Quantum free energy of two oscillators with a biquadratic coupling at T = 1/2

With ħ and Boltzmann's constant 1, H = (p_x² + p_y²)/2 + V on the whole plane, and V = x² + (9/2)y² + (1/2)x²y². Bound F = −T ln Z, where Z = tr e^(−H/T).

Bounds are rounded outwards (lower ones down, upper ones up), and the gaps between them come from the printed numbers.

Take a Gaussian state centred at 0 with covariances [9/25, 0; 0, 4/25] in position and [6/7, 0; 0, 11/7] in momentum. By Wick, ⟨x²y²⟩ = 36/625, ⟨x²⟩ = 9/25 and ⟨y²⟩ = 4/25, so ⟨H⟩ = 17/14 + 18/625 + 9/25 + 18/25 = 20327/8750. The covariances' product has eigenvalues (n + ½)² = 44/175, 54/175, and those Bose occupations give the entropy S = Σ[(n + 1)ln(n + 1) − n ln n] ≈ 0.2282. Any state has ⟨H⟩ − TS ≥ F (Gibbs–Bogoliubov), so F ≤ 2.2090.

Oscillator states |n,m⟩ of frequencies 3/2 and 3 have ⟨H⟩ = (1/9)nm + (53/36)n + (55/18)m + 161/72, whose lowest values are 2.236, 3.708, 5.181, 5.292, 6.653, 6.875. By Peierls's inequality their Boltzmann factors sum to at most Z, so all those with n, m ≤ 17 together give F ≤ 2.2080.

From below, V = x² + (9/2)y² + P with P = (1/2)(xy)² ≥ 0. Dropping P lowers every level, and leaves a harmonic well with floor 0 and ω² = 2, 9. The floor plus Σ T ln(2 sinh(ω/2T)), about 0.6766 + 1.4988, gives F ≥ 2.1754.

Golden–Thompson, tr e^(A+B) ≤ tr e^A e^B, puts F above its classical value: Z ≤ (T/2π) ∫e^(−V/T). The first factor is 0.07958, and interval arithmetic puts the integral at most 0.7309, so F ≥ 1.4222.

Jensen's inequality for paths about their centroid (Feynman–Hibbs) smears V with variance 1/(12T) = 1/6 into (1/2)x²y² + (13/12)x² + (55/12)y² + 67/72. The same formula then bounds Z from below, with an integral of at least 0.10829, so F ≤ 2.3770.

Now keep P, and let Π project on the harmonic well's states of few quanta. The levels of ΠHΠ bound F from above. Replacing P by the smaller PΠ(ΠPΠ)⁻¹ΠP (Bazley–Fox) bounds it from below, and changes only finitely many harmonic levels, so the rest sum exactly. Gaps are relative to the estimated mean energy above V's minimum, Δ ≈ 2.32.
quanta | states | F ≥ | F ≤ | gap/Δ | time
1 | 3 | 2.2067 | 2.2100 | 0.14% | <0.01 s
2 | 6 | 2.20703 | 2.20776 | 0.031% | <0.01 s
4 | 15 | 2.207084 | 2.207140 | 0.0024% | <0.01 s
6 | 28 | 2.2070864 | 2.2070879 | 6.5×10⁻⁵% | <0.01 s
8 | 45 | 2.2070865 | 2.2070866 | 4.3×10⁻⁶% | <0.01 s
With 15 states the first levels lie in [2.2353, 2.2354], [3.7047, 3.7056], [5.171, 5.173], [5.2890, 5.2899], [6.63, 6.66], [6.863, 6.866].

These are the bounds on F over a range of temperatures, with each simple method's parameters chosen anew.
T | harmonic: F ≥ | classical: F ≥ | 45 states | Gaussian: F ≤ | Peierls: F ≤ | Hibbs: F ≤
1 | 1.877 | 1.470 | [1.926, 1.927] | 1.934 | 1.929 | 1.957
1/2 | 2.175 | 1.422 | [2.207, 2.208] | 2.209 | 2.208 | 2.377
1/4 | 2.206 | 1.056 | [2.234, 2.235] | 2.237 | 2.236 | 2.969
1/8 | 2.207 | 0.700 | [2.235, 2.236] | 2.237 | 2.237 | 4.613